Barta bounds for the 5dδ level of FO¹⁶⁺ at R = 1

An electron in ℝ³ has H = −½Δ − 9/r_A − 8/r_B in atomic units, with A and B fixed 1 apart. With ξ = r_A+r_B and η = r_B−r_A, 5dδ is ρ²e^(2iφ)f(ξ)g(η), in cylindrical ρ and φ, where f has 2 nodes and g has no node. We enclose its energy E without any integral.

Bounds are rounded outwards (lower ones down, upper ones up). Gaps come from the printed bounds.

For E = −2p², 2r_Ar_B(H−E) acts on fg as the sum of
X = −(ξ²−1)∂² − 6ξ∂ + p²(ξ²−1) − 17ξ and Y = −(1−η²)∂² + 6η∂ + p²(1−η²) − η.
X's third eigenvalue α and Y's lowest β grow with p and cancel at 5dδ, so α + β ≥ 0 at some p proves E ≥ −2p². Barta's inequality, applied between the nodes, keeps them within the ranges of Xf/f and Yg/g for trial functions with the right numbers of nodes. These ratios have poles unless Xf and Yg vanish at the nodes.

From below, take p = 1.538, t = (ξ−1)/(ξ+1) in [0,1), and f = (ξ+1)^(2.527) e^(−1.538ξ)h(t). Then Xf/f has the term (3.076×5.527 − 17)ξ ≥ 0.001052, and the rest is −15.3541 − 11.4397t − [t(1−t)²h″ + (3 − 3.098t − 6.054t²)h′]/h. Put h = (t−0.3456)(t−0.5839)exp(∫v dt) with v = ℓ + (t−0.3456)(t−0.5839)(0.003), where ℓ ≈ 0.1214 − 0.0004t has the least degree that makes Xf vanish at 0.3456 and 0.5839. That makes the rest
−1.9015 − 0.2047t + 0.2266t² + 0.0192t³ + 0.0024t⁴ − 0.0008t⁵ + (4×10⁻⁵)t⁶ − (9×10⁻⁶)t⁷,
whose turning and end values are −1.9015 at t = 0, −1.9460 at 0.43 and −1.8587 at 1. Adding the ξ term's 0.001052, α ≥ −1.945.
Put g = exp(∫v dη) with v = 0.184 + 0.349η. Then Yg/g = 2.3654 − η − 2.3654η² − (1−η²)(0.3829 + 0.1284η + 0.1218η²) + 6η(0.184 + 0.349η)
= 1.9826 − 0.0244η − 0.0104η² + 0.1284η³ + 0.1218η⁴,
whose turning and end values are 1.9900 at η = −1, 1.9794 at −0.76, 1.9865 at −0.27, 1.9783 at 0.24 and 2.1980 at 1. So β ≥ 1.978, α + β ≥ 0.033, and E ≥ −2(1.538)² ≥ −4.731. Here and below, coefficients are shown rounded, but each step and value uses the exact ones.

From above, take p = 1.535, and f = (ξ+1)^(2.537) e^(−1.535ξ)h(t). Then Xf/f has the term (3.07×5.537 − 17)ξ ≤ −0.00141, and the rest is −15.3996 − 11.5104t − [t(1−t)²h″ + (3 − 3.066t − 6.074t²)h′]/h. Put h = (t−0.3469)(t−0.5849)exp(∫v dt) with v = ℓ + (t−0.3469)(t−0.5849)(0.004), where ℓ ≈ 0.1391 − 0.0313t has the least degree that makes Xf vanish at 0.3469 and 0.5849. That makes the rest
−2.0422 + 0.0855t − 0.0777t² − 0.0263t³ + 0.0151t⁴ − 0.0029t⁵ + 0.0003t⁶ − (2×10⁻⁵)t⁷,
whose turning and end values are −2.0422 at t = 0, −2.0213 at 0.47 and −2.0483 at 1. Adding the ξ term's −0.00141, α ≤ −2.022.
Put g = exp(∫v dη) with v = 0.179 + 0.322η. Then Yg/g = 2.3562 − η − 2.3562η² − (1−η²)(0.3540 + 0.1153η + 0.1037η²) + 6η(0.179 + 0.322η)
= 2.0022 − 0.0413η − 0.1739η² + 0.1153η³ + 0.1037η⁴,
whose turning and end values are 1.8580 at η = −1, 2.0045 at −0.11, 1.9520 at 0.66 and 2.0060 at 1. So β ≤ 2.006, α + β ≤ −0.016, and E ≤ −2(1.535)² ≤ −4.7124.

At p = 1.538, α's floor −1.945 becomes −3.52 with the node 0.3456 at 0.3356, −9.65 with the node 0.3456 at 0.3556, −18.38 with the node 0.5839 at 0.5739, −4.48 with the node 0.5839 at 0.5939 and −1.946 without the coefficient 0.003. At p = 1.538, β's floor 1.978 becomes 1.09 without the coefficient 0.184 and −0.11 without the coefficient 0.349. Without (ξ+1)^(2.527), Xf/f would fall like −7.772ξ and give no bound.

Tuning p, the nodes and the polynomials in the two exponents, of the listed degrees in t and η, gives these bounds on E. It starts from a fit to the finite-difference results below. The slack is how far the floors lie under α and β at the true p.
degrees | lower | upper | gap/(−E) | slack under α, β | time
2, 0 | −5.30 | −4.64 | 14% | 0.001, 3 | 90 ms
2, 1 | −5.10 | −4.66 | 9.3% | 0.001, 2 | 0.1 s
3, 2 | −4.7226 | −4.7168 | 0.12% | 1×10⁻⁵, 0.01 | 90 ms
3, 3 | −4.7215 | −4.7191 | 0.051% | 1×10⁻⁵, 0.003 | 80 ms
4, 4 | −4.72096 | −4.72082 | 0.0030% | <10⁻⁶, 0.0004 | 0.1 s
5, 6 | −4.7208778 | −4.7208749 | 6.1×10⁻⁵% | <10⁻⁶, 7×10⁻⁶ | 0.1 s

Finite differences, uncertified, give E ≈ −4.72088 and α = −β ≈ −1.984, with f vanishing at t ≈ 0.346 and 0.584. At degree 2, the best Yg/g touches its floor at −0.78 (weight 0.18) and 0.25 (weight 0.82), the weights being the Lagrange multipliers of the search for the highest floor. As a distribution these have ⟨η⟩ = 0.06 and ⟨η²⟩ = 0.16, against the true 0.05 and 0.15.